Bounds on the magnetization curve of the spin-1/2 Heisenberg antiferromagnet on an eight-coordinated tetragonal net, J = (1, 3/4)

Spins 1/2 sit on an infinite eight-coordinated tetragonal net. Its 3D cell has two sites (A1, A2), and A1(0,0,1) is A1 shifted by (0,0,1) cells. Each cell's eight bonds form two symmetry classes:
class 1, J₁ = 1: A1–A1(0,0,1), A1–A1(1,1,1), A2–A2(1,0,1), A2–A2(0,1,1) (making sheets)
class 2, J₂ = 3/4: A1–A2, A1–A2(−1,0,0), A1–A2(0,1,0), A1–A2(−1,1,0) (making sheets)
H = Σ J Sᵢ·Sⱼ − h Σ Sᶻᵢ counts each bond once, with ħ = 1. Bound the ground-state energy per site e at every h ≥ 0, and the field h* at which all spins become polarized.

Decimal bounds and ranges are rounded outwards (lower ends down, upper ends up). Gaps come from the rounded bounds.

Let c₁, c₂ be the mean of ⟨S·S⟩ over each class, and m that of ⟨Sᶻ⟩. Then e = 2c₁ + (3/2)c₂ − hm. A piece with total spin T has Tᶻ ≤ T, so any rising line under its levels, plotted against T, is an operator inequality in Tᶻ. Averaged over the piece's symmetry copies, it holds for these means in any state. S₁, S₂, … are a piece's spins as listed, and a sum of spins shares its letter with its quantum number.

The bond A1–A1(0,0,1) has levels −3/4, 1/4 at T = 0, 1, so c₁ ≥ max[−3/4, 2m − 3/4].
The bond A1–A2 likewise gives c₂ ≥ max[−3/4, 2m − 3/4].
(a) On the eight-arm star {A1, A2, A1(0,0,1), A1(0,0,−1), A2(−1,0,0), A2(0,1,0), A2(−1,1,0), A1(1,1,1), A1(−1,−1,−1)}, K = S₂+…+S₉ and T = S₁+K give S₁·K = (1/2)T(T+1) − (1/2)K(K+1) − 3/8. Its lowest level for each T is −1, −3/2, −2, −5/2, 2 at T = 1/2, 3/2, 5/2, 7/2, 9/2, and Tᶻ averages to 9m. So
  4c₁ + 4c₂ ≥ max[−5/2, (81/2)m − 73/4].
(b) On the complete bipartite graph of 2 + 3 sites {A1, A1(1,1,0), A1(0,0,−1), A2(0,1,0), A1(1,1,1)}, K = S₁+S₂, L = S₃+S₄+S₅ and T = K+L give K·L = (1/2)T(T+1) − (1/2)L(L+1) − (1/2)K(K+1). Its lowest level for each T is −5/2, −1, 3/2 at T = 1/2, 3/2, 5/2, and Tᶻ averages to 5m. So
  4c₁ + 2c₂ ≥ max[−5/2, (15/2)m − 13/4, (25/2)m − 19/4].

Minimizing e under these, with c₁ ≤ 1/4, c₂ ≤ 1/4 and |m| ≤ 1/2, gives a broken line:
h | optimal c₁, c₂ | optimal m | e ≥
0 to 1 | −5/8, 0 | 1/16 | −5/4 − (1/16)h
1 to 15/8 | −13/28, −9/56 | 1/7 | −131/112 − (1/7)h
15/8 to 19/4 | −49/184, −33/92 | 9/46 | −197/184 − (9/46)h
19/4 to 7 | −7/36, −7/36 | 5/18 | −49/72 − (5/18)h
above 7 | 1/4, 1/4 | 1/2 | 7/8 − (1/2)h
As e is concave in h, and its slope is at least −1/2, only the corners need proof, each by a positive combination of the inequalities:
  h = 0: e = (c₁ + c₂) + (1/2)(2c₁ + c₂) ≥ −5/8 − 5/8 = −5/4
  h = 1: e = (1/2)(c₁ − 2m) + (3/2)(c₁ + c₂) ≥ −3/8 − 15/16 = −21/16
  h = 15/8: e = (c₁ + c₂) + (1/8)(8c₁ + 4c₂ − 15m) ≥ −5/8 − 13/16 = −23/16
  h = 19/4: e = (1/2)(c₂ − 2m) + (1/4)(8c₁ + 4c₂ − 15m) ≥ −3/8 − 13/8 = −2
  h = 7: e = 2(c₁ − 2m) + (3/2)(c₂ − 2m) ≥ −3/2 − 9/8 = −21/8

Trial states give upper bounds. In the cone state the spins have azimuth 0° at A1, 180° at A2, advancing by 0°, 0° and 180° per cell along the axes, and one polar angle θ. So e ≤ −(7/8) sin²θ + (7/8) cos²θ − (1/2)h cos θ, which is least at cos θ = (1/7)h, up to 1.
State 1 has all spins up: c₁ = 1/4, c₂ = 1/4 and m = 1/2, so e ≤ 7/8 − (1/2)h.

The pieces are added one at a time below. Gaps are relative to 0.875, the size of the trial energy at h = 0. The last column is what the inequalities allow once e is at most the trial energy, before that is rounded.
h | e ≥ from bonds | with (a) | with (b) | e ≤ | gap | m over its saturated value
0 | −2.625 | −1.313 | −1.250 | −0.875 (cone) | 43% | ≤ 0.48
1 | −2.625 | −1.313 | −1.313 | −0.910 (cone) | 46% | ≤ 0.58
2 | −2.625 | −1.532 | −1.462 | −1.017 (cone) | 51% | ≤ 0.65
3 | −2.625 | −1.750 | −1.658 | −1.196 (cone) | 53% | ≤ 0.72
4 | −2.625 | −1.969 | −1.854 | −1.446 (cone) | 47% | 0.09 to 0.79
5 | −2.625 | −2.188 | −2.070 | −1.767 (cone) | 35% | 0.22 to 0.86
6 | −2.625 | −2.407 | −2.348 | −2.160 (cone) | 21% | 0.35 to 0.93

Above h = 7 the lower bound equals the polarized state's energy, so h* ≤ 7. The cone is lower than that state up to h = 7. So h* = 7 exactly.